Entropy of multiple bonds with restricted valence on the square lattice

Each edge of the infinite square lattice has a bond order from 0 to 3, and the four orders at a vertex must sum to 3. All such assignments have weight 1. Bound κ = lim Z^(1/N), where Z sums these weights on a rectangle of N vertices, with the outgoing edges free. The entropy per vertex is ln κ.

Bounds are rounded outwards (lower ones down, upper ones up). Gaps and percentages come from the printed numbers.

Let λₙ and μₙ be the growth factors of Z per row on an open strip and on a cylinder, with rows of n vertices. Building Z column by column instead uses a matrix S that is symmetric, because the weights are mirror symmetric. Rayleigh's principle for S, with half of a strip as trial vector, gives κ^(n−m) ≥ λₙ/λₘ for even m < n, and tr Sⁿ gives κⁿ ≤ μₙ for even n (Calkin–Wilf).

Each growth factor is the top eigenvalue of a transfer matrix T, in which a row stands for the n edges that lead to the next. Rows equivalent under spatial symmetry form one class. Entry (i, j) sums the weights of all rows of class j that can follow one of class i. Rows that are forbidden, or that nothing can follow, are left out.

With no vertices a row is one free edge, so λ₀ = 4.
Strip of 1, on 0, 1, 2, 3: T = [4 3 2 1; 3 2 1 0; 2 1 0 0; 1 0 0 0] has the characteristic factor x⁴ − 6x³ − 7x² + 2x + 1, so λ₁ ≈ 6.9613.
Strip of 2, on 00, 01, 02, 03, 11, 12, 13, 22, 23, 33: T = [4 6 4 2 3 4 2 2 2 1; 3 5 3 1 2 3 1 1 1 0; 2 3 2 1 1 1 1 0 0 0; 1 1 1 1 0 0 0 0 0 0; 3 4 2 0 2 2 0 1 0 0; 2 3 1 0 1 1 0 0 0 0; 1 1 1 0 0 0 0 0 0 0; 2 2 0 0 1 0 0 0 0 0; 1 1 0 0 0 0 0 0 0 0; 1 0 0 0 0 0 0 0 0 0] maps (180, 133, 77, 28, 109, 68, 26, 49, 21, 12) to (2685, 1982, 1144, 418, 1629, 1013, 390, 735, 313, 180), so 1144/77 ≤ λ₂ ≤ 180/12. Numerically, λ₂ ≈ 14.910.
Cylinder of 2, joined both ways round, on 00, 01, 02, 03, 11, 12, 13, 22, 23, 33: T = [4 0 0 0 3 0 0 2 0 1; 0 3 0 0 0 2 0 0 1 0; 0 0 2 0 0 0 1 0 0 0; 0 0 0 1 0 0 0 0 0 0; 3 0 0 0 2 0 0 1 0 0; 0 2 0 0 0 1 0 0 0 0; 0 0 1 0 0 0 0 0 0 0; 2 0 0 0 1 0 0 0 0 0; 0 1 0 0 0 0 0 0 0 0; 1 0 0 0 0 0 0 0 0 0] has the characteristic factor x⁴ − 6x³ − 7x² + 2x + 1, so μ₂ ≈ 6.9613.

Each eigenvalue lies between a Rayleigh quotient and the largest ratio (Tv)ᵢ/vᵢ of a positive vector (Collatz–Wielandt), and what follows uses those enclosures unrounded, or the exact values. The table takes the best m, and gives the least gap so far in ln κ over the entropy, Δ ≈ 0.77 per vertex.
n | m | κ ≥ | κ ≤ | gap/Δ | time
1 | 0 | 1.7403 | – | – | <0.01 s
2 | 0 | 1.9306 | 2.6385 | 41% | <0.01 s
3 | 2 | 2.1013 | – | 30% | <0.01 s
4 | 2 | 2.1170 | 2.2330 | 6.9% | <0.01 s
5 | 4 | 2.1344 | – | 5.9% | <0.01 s
6 | 4 | 2.1367 | 2.1798 | 2.6% | 0.04 s
7 | 6 | 2.1406 | – | 2.4% | 0.04 s
8 | 6 | 2.1413 | 2.1644 | 1.4% | 0.8 s
9 | 8 | 2.1428 | – | 1.3% | 3 s

Parity matters here: μ₃^(1/3) = 2.079 is below κ.

Altogether 2.1428 ≤ κ ≤ 2.1644, so 0.7621 ≤ ln κ ≤ 0.7722. Averaging each vertex weight independently, like Pauling, gives κ ≈ 16 × 20/256 = 1.2500, whose logarithm lies 70% of Δ below the lower bound.